Weighted cluster bounds for the Hubbard model on the square lattice of staggered dimers at n = 1

Spin-½ electrons move on an infinite two-dimensional lattice with sites A and B in each cell. Each cell's bonds, with the far end's cell offset in brackets, are of three types:
  α (dimers): A–B, with t = 1
  β (between dimers): B–A(1,0), B–A(0,1), with t = 0.5
  γ (between dimers): B–A(1,1), with t = 0.5
Each site has four bonds.

  H = −Σ_bonds t T_ij + Σ_sites (U/2) q_i²,

with T_ij = Σ_σ (c†_iσ c_jσ + h.c.) and q_i = n_i − 1. Here U = 5. There is n = 1 electron per site, and e is the ground-state energy per site. How well do clusters of 2 to 8 sites, and stars, bound e from below?

Bounds are rounded outwards (lower ones down, upper ones up), and levels are rounded down unless marked “about”. Unless stated otherwise, gaps and percentages come from the printed numbers.

Single bonds. Sharing each site's terms equally among its bonds writes H as a sum of two-site operators h.
  α, 1 per cell: h = −T_12 + 0.625(q_1² + q_2²). With N = 0 to 4 electrons the lowest levels are 1.25, −0.375, 0.625 − 0.125√281 ≥ −1.4704, −0.375 and 1.25.
  β, 2 per cell: h = −0.5 T_12 + 0.625(q_1² + q_2²). The levels are 1.25, 0.125, 0.625 − 0.125√89 ≥ −0.5543, 0.125 and 1.25.
  γ, 1 per cell: the same h as β.
The minima add, so e ≥ [−1.4704 + 2 × (−0.5543) − 0.5543]/2 ≥ −1.5667.

Stars. Give each site its own terms and half of each of its bonds. Its neighbours then enter through a single orbital 2, with hopping ½√(Σt²).
  Σt² = 1² + 3 × 0.5², so h = −√0.4375 T_12 + 2.5 q_1², with lowest levels 2.5, 1.25 − √2 ≥ −0.1643, 1.25 − 0.25√53 ≥ −0.5701, 1.25 − √2 ≥ −0.1643 and 2.5 for N = 0 to 4.
So e ≥ 2 × (−0.5701)/2 = −0.5701.

Upper bounds come from trial states. Uncorrelated sites, filled at random so as to minimize just the on-site terms, have energy 0. A Hartree–Fock state (local spins up to 0.44, hardly any net spin) gives e ≤ −0.3297. Separate strips holding 7/8 of the bonds, in matrix-product states of bond dimension 120, give e ≤ −0.4145. A gap is the distance from a lower bound to −0.4145, relative to the energy 0.4145 gained over the uncorrelated sites.

Anderson's clusters. Averaging a ground state over the lattice's symmetries keeps its energy and gives equivalent terms equal means. All sites are equivalent. So if a cluster operator h has the same total coefficient, for each type of term, as one cell of H, then 2e = ⟨h⟩, which is at least the lowest level λ of h over all sectors of particle number and Sᶻ. Particle–hole symmetry makes a chemical potential unnecessary. A cluster's means refer to the lowest state of h, or to a mixture if there are several. Several clusters (I, II, …) may share h, and then their λ add. In equal sharing, each of them counts once for every symmetric copy that it has per cell. The table gives the lower bound on e when each total is shared equally, and when the shares are optimized. Sites are named by position, so B10 is site B of cell (1,0).
row | sites | shape | bonds | largest sector | equal weights | optimized | gap | seconds
(a) | A00 B00 A01; A00 B00 A11 | path; path | 1α 1β; 1α 1γ | 9 | −1.0466 | −0.9187 | 122% | <0.1
(b) | B00 A01 B01 A11 | 4-ring | 1α 2β 1γ | 36 | −0.7768 | −0.7434 | 79% | <0.1
(c) | A00 B00 A01 A11 | star | 1α 1β 1γ | 36 | −0.8756 | −0.6859 | 65% | <0.1
(d) | A00 B00 A01 B01 A11 | 4-ring, one dangling site | 2α 2β 1γ | 100 | −0.6559 | −0.5960 | 44% | 0.1
(e) | A00 B00 A01 A10 A11 | star | 1α 2β 1γ | 100 | −0.8090 | −0.5477 | 32% | 0.1
(f) | B00 A01 B01 A10 B10 A11 | two 4-rings | 2α 4β 1γ | 400 | −0.7288 | −0.7287 | 76% | 0.1
(g) | A00 B00 A01 B01 A10 A11 | 4-ring, two dangling sites | 2α 3β 1γ | 400 | −0.6757 | −0.5394 | 30% | 0.4
(h) | A00 B00 A01 B01 A10 B10 A11 | two 4-rings, one dangling site | 3α 4β 1γ | 1225 | −0.6190 | −0.5341 | 29% | 1
(i) | A00 B00 A01 B01 A10 B10 A11 B11 | two 4-rings, two dangling sites | 4α 4β 1γ | 4900 | −0.5940 | −0.5131 | 24% | 3
With equal weights (e), (f) and (g) each lose to some smaller cluster. Optimized, (e) with 5 sites beats every equal-weight row. At equal size, optimized (c) beats (b), (e) beats (d) and (g) beats (f) despite having fewer bonds.

Number the sites as listed, from 1. Row (a) has bonds α 12, β 23 in I and α 12, γ 23 in II. Its optimized weights round to
  h on I = −0.67 T_12 − T_23 − 0.07 q_1² + 2.67 q_2² + 0.74 q_3².
  h on II = −0.33 T_12 − 0.5 T_23 − 0.04 q_1² + 1.33 q_2² + 0.37 q_3².
With 0, 1, 2, … electrons the lowest levels are about 3.34, 0.13, −1.226, −1.227, −1.226, 0.13, 3.34 on I; 1.66, 0.06, −0.615, −0.610, −0.615, 0.06, 1.66 on II. The proved minima give e ≥ [−1.2266 − 0.6151]/2 ≥ −0.9209. A separate certificate, not shown, has less rounded coefficients, and its own minima over all particle numbers give −0.9187.

Row (e) has bonds α 12, β 23 24, γ 25. Its optimized weights round to
  h = −T_12 − (T_23 + T_24)/2 − 0.5 T_25 + 0.77 q_1² + 4.23 q_2².
The levels are about 5.00, 0.35, −1.00, −1.095, −1.095, −1.095, −1.095, −1.095, −1.00, 0.35, 5.00. The proved minimum gives e ≥ −1.0953/2 ≥ −0.5477.

Row (g) has bonds α 12 34, β 23 25 46, γ 26. Its optimized weights round to
  h = −0.87 T_12 − 0.13 T_34 − 0.54 T_23 − 0.4 T_25 − 0.06 T_46 − 0.5 T_26 + 0.7 q_1² + 3.76 q_2² + 0.38 q_3² + 0.17 q_4² − 0.01 q_5².
The levels are about 5.00, 0.84, −0.42, −0.83, −1.046, −1.081, −1.079, −1.081, −1.046, −0.83, −0.42, 0.84, 5.00. The proved minimum gives e ≥ −1.0808/2 = −0.5404. A separate certificate with less rounded coefficients gives −0.5394.

Row (i) has bonds α 12 34 56 78, β 23 25 47 67, γ 27. In its certificate, h is the sum over rows of the coefficient times the average of the operators.
operators | equal share | mean at equal shares (uncertified) | optimized coefficient, rounded
T_ij on α bonds, total −1:
  T_12, T_78 | 1/2 | 0.86 | −0.82
  T_34, T_56 | 1/2 | 1.01 | −0.18
q_i², total 5:
  q_1², q_8² | 1/4 | 0.09 | 0.53
  q_2², q_7² | 1/4 | 0.26 | 3.68
  q_3², q_4², q_5², q_6² | 1/2 | 0.12 | 0.79
The terms that leave no choice add −(T_23 + T_25 + T_47 + T_67)/4 − 0.5 T_27.
The levels are about 5.00, 2.53, 0.72, 0.21, −0.24, −0.50, −0.73, −0.89, −1.026, −0.89, −0.73, −0.50, −0.24, 0.21, 0.72, 2.53, 5.00. The proved minimum gives e ≥ −1.0261/2 ≥ −0.5131. Equal weights let ⟨q_2²⟩ exceed ⟨q_1²⟩ by 0.17, and the optimum brings both to about 0.17.

Reweighting (i) gains 0.0809, or 45% of its gap at equal weights. By the unrounded bounds of separate runs, reweighting only q_i² gives 83% of that gain and only T_ij gives 2%.

The gap 0.0986 of (i) splits among the terms of H by the difference of their uncertified means:
term | coefficient per site | mean in the bound | in the best trial state | part of the gap
T_ij on α bonds | −0.5 | 1.1700 | 1.2192 | −0.025
T_ij on β bonds | −0.5 | 0.4833 | 0.1641 | 0.160
T_ij on γ bonds | −0.25 | 0.4740 | 0.1956 | 0.070
q_i² | 2.5 | 0.1729 | 0.1304 | −0.106

Result: −0.5131 ≤ e ≤ −0.4145, a gap of 24%. The lower bound comes from row (i), as worked above. The best mean-field energy found, −0.3297, is too high by 0.0848 to 0.1834.